Weighted clusters for the spin-1/2 ring-exchange model on a six-coordinated trigonal net, J = (1, 1), K = 0.5

Spins 1/2 sit on an infinite six-coordinated trigonal net. Its 3D cell has three sites (A1 to A3), and A2(−1,0,1) is A2 shifted by (−1,0,1) cells. Each cell's nine bonds form two symmetry classes:
class 1, J₁ = 1: A1–A2, A1–A2(−1,0,1), A1–A3(−1,0,0), A1–A3(0,1,0), A2–A3, A2–A3(0,1,−1) (making a connected net)
class 2, J₂ = 1: A1–A1(1,0,0), A2–A2(0,0,1), A3–A3(0,1,0) (making chains)
H = Σ J Sᵢ·Sⱼ + K Σ R counts each bond once, with K = 0.5 and ħ = 1. Each cell has a term R on the rings A1–A1(1,0,0)–A2(0,0,1)–A2, A1–A1(1,0,0)–A3–A3(0,1,0) and A2–A2(0,0,1)–A3(0,1,0)–A3. It is the cyclic permutation of the four spins plus its inverse. Bound the ground-state energy per site, e.

Bounds are rounded outwards (lower ones down, upper ones up). Unless stated otherwise, gaps and percentages come from the printed numbers.

Let c₁, c₂ be the means of ⟨S·S⟩ over each class and r that of ⟨R⟩ over the rings. Then e = 2c₁ + c₂ + 0.5 r. One bond has S·S = −3/4, 1/4 at total spin 0, 1, with levels −0.75, 0.25. R lies between −2 and 2. Term by term, e ≥ −3 × 0.75 − 1 = −3.2500.

Any state bounds e from above. These repeat a unit along the given cell vectors, perhaps with commuting or disjoint gates on top, so that interval arithmetic can evaluate them on the infinite lattice.
optimized unit | repeated by | e ≤
six unentangled spins | (1,1,0) (1,0,−1) (0,1,−1) | −0.75 + 10⁻⁶
one 12-site cluster | (1,0,1) (1,0,−1) (0,2,0) | −0.8808
one 12-site cluster joined by three 4-site gates | (1,0,1) (1,0,−1) (0,2,0) | −0.9323

For Anderson's cluster bound, spread one cell's total couplings, 6 for c₁, 3 for c₂ and 1.5 for r, over the matching terms in a cluster, to make an operator W. Averaged over its symmetry copies, ⟨W⟩ = 3e in the ground state, so e ≥ λ/3 for its lowest eigenvalue λ. The weights can be tuned, and other terms added with weights that cancel over equivalent places, since neither changes that average. These are six of 45 clusters tried with tuned weights, each the best trade-off of bound and simplicity in its size range, except IV, picked as a weaker contrast:
I, a square with two of its 14 neighbours: A1, A2, A2(0,0,1), A1(1,0,0), A3, A3(0,1,0)
II, A1 with five of its six neighbours and two further sites: A1, A2(−1,0,1), A3(−1,0,0), A3(0,1,0), A2, A1(1,0,0), A2(0,0,1), A3
III, A1 with its six neighbours and four further sites: A1, A1(1,0,0), A1(−1,0,0), A2, A3(−1,0,0), A3(0,1,0), A2(−1,0,1), A3, A2(−1,0,0), A2(0,0,1), A3(−1,1,0)
IV, a square with six of its 14 neighbours and two further sites: A1, A2, A2(0,0,1), A1(1,0,0), A3, A3(0,1,0), A1(0,0,1), A2(1,0,0), A1(1,0,−1), A2(−1,0,1), A3(−1,0,1), A3(1,1,−1)
V, A1 with its six neighbours and six further sites: A1, A1(1,0,0), A1(−1,0,0), A1(2,0,0), A1(−2,0,0), A2, A3(−1,0,0), A3(0,1,0), A2(−1,0,1), A3, A2(−1,0,0), A2(0,0,1), A3(−1,1,0)
VI, a class-2 bond with its ten neighbours and four further sites: A1, A1(1,0,0), A1(−1,0,0), A1(2,0,0), A2, A3, A2(0,0,1), A3(0,1,0), A2(1,0,0), A3(−1,0,0), A2(−1,0,1), A3(1,1,0), A2(−1,0,0), A3(1,0,0), A2(1,0,1), A3(−1,1,0)

The table has certified lower bounds on e, with the number of free weights in brackets. The gap is from a row's best bound to the best trial state's energy, relative to 1.0573, that state's depth below the infinite-temperature energy 0.125.
cluster | sites | bonds by class | equal weights | tuned weights | added pair terms | added four-site terms | gap | seconds
I | 6 | 6+3 | −1.5834 | none free | none free | none free | 62% | <0.1
II | 8 | 8+3 | −1.4821 | −1.4296 (5) | −1.3686 (9) | −1.3208 (29) | 37% | 0.2
III | 11 | 12+6 | −1.4156 | −1.1631 (4) | −1.1625 (7) | −1.1316 (24) | 19% | 2
IV | 12 | 14+3 | −1.5892 | −1.4276 (5) | −1.4213 (8) | −1.4008 (25) | 44% | 1
V | 13 | 12+8 | −1.4122 | −1.1631 (5) | −1.1602 (11) | not run | 22% | 2
VI | 16 | 18+9 | −1.3706 | −1.1444 (10) | −1.1378 (19) | not run | 19% | 28
On III, tuned weights close 52% of the gap from −1.4156, added pair terms 0.12% and added four-site terms 6.4%. The 11 sites of III beat the 12 of IV by 0.2692.

Number the sites of VI from 1 to 16. Each row's terms share its weight evenly.
for | terms | equal weight | mean in a ground state of that W | tuned weight
c₁ | 1–5, 1–8, 2–6, 2–7 | 4/3 | −0.225 | 3.14
c₁ | 1–10, 1–11, 2–9, 2–12 | 4/3 | −0.237 | 3.3
c₁ | 3–13, 3–16, 4–14, 4–15 | 4/3 | −0.380 | 0.19
c₁ | 5–6, 7–8 | 2/3 | −0.283 | −0.31
c₁ | 9–14, 10–13, 11–16, 12–15 | 4/3 | −0.322 | −0.32
c₂ | 1–2 | 1/3 | −0.034 | 1.34
c₂ | 1–3, 2–4 | 2/3 | −0.060 | 1.34
c₂ | 5–7, 6–8 | 2/3 | −0.218 | 0.07
c₂ | 9–15, 10–16, 11–13, 12–14 | 4/3 | −0.154 | 0.25
r | 1–2–6–8, 1–2–7–5 | 1/3 | −0.833 | 0.69
r | 2–4–14–12, 2–4–15–9, 3–1–10–16, 3–1–11–13 | 2/3 | −1.311 | 0.68
r | 5–7–8–6 | 1/6 | −1.732 | 0.05
r | 9–15–12–14, 13–11–16–10 | 1/3 | −1.587 | 0.08
Equal weights let r be −1.732 on 5–7–8–6 but −0.833 on the equivalent 1–2–6–8. Tuning gives these two terms the weights 0.050 and 0.35, and both means become −0.807 in a mixture of the tuned W's lowest states. For total Sᶻ = 0, 1, 2, 3, 4, W's lowest levels are −3.4340, −3.4329, −3.4192, −3.3996, −3.3545, and no other sector goes below the least of them. With these rounded weights, interval Cholesky factorization proves W ≥ −3.4341, so e ≥ −1.1447. The table's −1.1444 comes from a separate certificate, with the weights tuned to seven decimals.

That optimum still tells apart operators that the lattice makes equivalent. Added terms equalize the sets (a) and (b) in turn, each the best of up to four tried, using six of the nine further free weights.
set | added terms | mean just before its turn | weight
(a) | S·S on 1–14, 1–15, 2–13, 2–16 | −0.085 | 0.129
(a) | S·S on 3–6, 3–7, 4–5, 4–8 | −0.219 | −0.129
(b) | S·S on 1–6, 1–7, 2–5, 2–8 | 0.132 | 0.264
(b) | S·S on 1–13, 1–16, 2–14, 2–15 | 0.118 | −0.448
(b) | S·S on 3–10, 3–11, 4–9, 4–12 | 0.135 | 0.114
(b) | S·S on 5–8, 6–7 | 0.156 | 0.163
(b) | S·S on 9–12, 10–11 | 0.125 | −0.043
(b) | S·S on 13–16, 14–15 | 0.125 | −0.05
The 13 earlier weights are now 3.25, 3.307, 0.117, −0.316, −0.358, 1.343, 1.406, 0.098, 0.153, 0.676, 0.69, 0.049, 0.085. With this rounding, W ≥ −3.4168, so e ≥ −1.1390, a gain of 0.0057. With unrounded weights, the two steps bring 61% and 39% of the gain. The table's −1.1378 comes from a separate certificate, with all 19 free weights tuned to seven decimals.

The best lower bound is the table's entry for III with added four-site terms, whose certificate isn't printed. So −1.1316 ≤ e ≤ −0.9323, which is 0.1823 to 0.3816 below the unentangled state's −0.75. Diagonalizing 12 sites with periods (1,1,−2) (1,0,1) (0,1,1) gives an uncertified −1.0501.
uncertified mean | optimum of cluster III | best trial state | difference × coefficient in e
c₁ | −0.2678 | −0.2613 | 0.0130
c₂ | −0.2324 | −0.2485 | −0.0161
r | −0.7270 | −0.3224 | 0.2023
The last column adds up to 0.1992, which differs from cluster III's gap of 0.1993 owing to rounding.

Retuning cluster V, without added terms, at other values of K gives these bounds, beside its uncertified means:
K | e ≥ | c₁ | c₂ | r
−0.1 | −1.0195 | −0.33 | −0.34 | 0.27
0.1 | −0.9928 | −0.34 | −0.31 | −0.02
0.3 | −1.0359 | −0.32 | −0.27 | −0.42
0.7 | −1.4071 | −0.17 | −0.16 | −1.30
0.9 | −1.6715 | −0.16 | −0.16 | −1.34
1.3 | −2.2122 | −0.14 | −0.16 | −1.36
Used as a trial state at another K, the original ground state has energy e + (r)(K − 0.5), which can't be below that row's bound. Since e ≤ −0.9323, K = 1.3 gives r ≥ (−2.2122 + 0.9323)/0.8 ≥ −1.600 and K = −0.1 gives r ≤ (−1.0195 + 0.9323)/(−0.6) ≤ 0.146.